One qubit and two modes with transverse and quadrature coupling

With Pauli matrices X, Y, Z and untruncated oscillators a and b, in units of a's quantum,
H = 0.5Z + a†a + b†b + 0.4X(a + a†) + [iYb† + h.c.].
Bound the ground energy E from below, by sums of squares and by constraints on the ground state's moments.

Bounds are rounded outwards (lower ones down, upper ones up). Gaps and percentages come from the printed numbers, unless stated otherwise.

H is real and commutes with Z(−1)^(a†a + b†b). A Ritz state with up to 12 quanta gives E ≤ −1.1900789, which is S ≈ 0.690 below the uncoupled level at −0.500. Dropping the squares A†A with A = 0.4X + a and A†A with A = iY + b leaves −1.16 + 0.5Z, so E ≥ −1.6600, a gap of 0.68 S.

Any other squares A†A may be dropped too, if what remains acts on the qubit alone. Letting A combine a, a†, b, b† and qubit operators of the same symmetry gives −1.3266, closing 71% of that gap. Further terms in A, the best pair first:
Zb and Zb†: −1.2254, 92% closed (in their place, the pair with Za would reach about −1.2825).
Za and Za†: −1.2186, 94% closed.

Pruned and rounded, such a certificate is H = R + Σ Qᵢⱼvᵢ†vⱼ, with Q positive semidefinite and given by its lower triangle:
v = (X, iY, a, b, b†, Za, Za†, Zb, Zb†),
Q = [0.271; −0.281, 0.857; 0.132, −0.032, 0.494; −0.167, 0.718, −0.009, 0.722; 0.051, −0.099, 0.005, −0.028, 0.039; −0.031, 0.13, 0, 0.005, −0.058, 0.48; −0.063, 0.138, 0, 0.114, −0.015, 0, 0.026; 0.131, 0.037, 0.01, 0.031, −0.022, −0.004, −0.013, 0.203; −0.052, 0.079, −0.056, 0.022, −0.031, 0.008, 0.013, 0.028, 0.036].
Expanding reproduces H's terms with oscillators, for example:
Xa: 0.132 + 0.13 + 0.138 = 0.4
iYb: −0.131 − 0.052 − 0.718 − 0.099 = −1
a†a: 0.494 + 0.48 + 0.026 = 1
b†b: 0.722 + 0.039 + 0.203 + 0.036 = 1
iYa: 0.031 − 0.063 + 0.032 = 0
Xb: −0.167 + 0.051 + 0.037 + 0.079 = 0
ab: 0.005 + 0.008 − 0.013 = 0
b†a: −0.009 − 0.004 + 0.013 = 0
b²: −0.028 + 0.028 = 0
Zab: −0.056 + 0.114 − 0.058 = 0
What remains is R = −1.229, so E ≥ −1.229. This short version closes 92% of the first gap.

Allowing every A that is linear in the oscillators is the same as minimizing ⟨H⟩ over moments of degree 2 with all ⟨A†A⟩ ≥ 0, and gives −1.2186. An eigenstate also has ⟨[H, O]⟩ = 0, which that optimum violates. Of the most violated cases, these four gain most, with shares from unrounded bounds:
[H, iYb] = 1 + Xb − iYb − 0.8(Zab + Za†b) has the mean −0.096. Imposed alone, it closes 24% of what is left.
[H, Xb] = Z − Xb + iYb − 2(Zb² − Zb†b) has the mean −0.096. Imposed alone, it closes 1.4% of what is left.
[H, iYa] = −0.4Z + Xa − iYa − 0.8(Za² + Za†a) has the mean −0.0076. Imposed alone, it closes under 1% of what is left.
[H, Xa] = −0.4 − Xa + iYa − 2(Zab − Zb†a) has the mean 3.7e-4. Imposed alone, it closes under 1% of what is left.
A ground state has ⟨O†[H, O]⟩ ≥ 0 as well, since O cannot lower its energy. The cases that limit the fourth moments are
O = a²: ⟨0.8Xa†²a + 2a†²a²⟩ ≤ 0.
O = ab: ⟨iYa†b†a + 0.4Xa†b†b + 2a†b†ab⟩ ≤ 0.
O = b²: ⟨2iYb†²b + 2b†²b²⟩ ≤ 0.

In the table O runs over the products whose commutator fits the degree, and ⟨Oᵢ†[H, Oⱼ]⟩ is a positive matrix.
constraints | moments | lower bound | gap/S | time
degree 2: squares | 17 | −1.2186 | 0.041 | 10 ms
and [H, O] | 17 | −1.2037 | 0.020 | 10 ms
and O†[H, O] | 17 | −1.2037 | 0.020 | 20 ms
degree 4: squares alone | 75 | −1.2186 | 0.041 | 50 ms
and O†[H, O] for O = a², ab, b² | 75 | −1.1922 | 0.0031 | 40 ms
and [H, O] | 75 | −1.19088 | 0.0012 | 40 ms
and O†[H, O] | 75 | −1.1900832 | 6.2e-6 | 80 ms
Squares of degree 4 alone gain nothing, as their quartic terms cannot cancel. The solver's residuals are bounded with the ground state's ‖aᵏψ‖ ≤ 0.4ᵏ and ‖bᵏψ‖ ≤ 1, which follow from taking those powers for O. Maximizing ⟨H⟩ under the last row's constraints gives E ≤ −1.173 with no trial state.

With ⟨H⟩ held below the Ritz bound, the sixth row encloses these moments of the equal mixture of ground states:
moment | first row's optimum (uncertified) | proved
⟨Z⟩ | −0.454 | [−0.453, −0.447]
⟨Xa⟩ | −0.113 | [−0.112, −0.109]
⟨iYb⟩ | 0.819 | [0.763, 0.769]
⟨a²⟩ | 0.045 | [0.0438, 0.0445]
⟨a†a⟩ | 0.018 | [0.015, 0.018]
⟨b†b⟩ | 0.719 | [0.635, 0.643]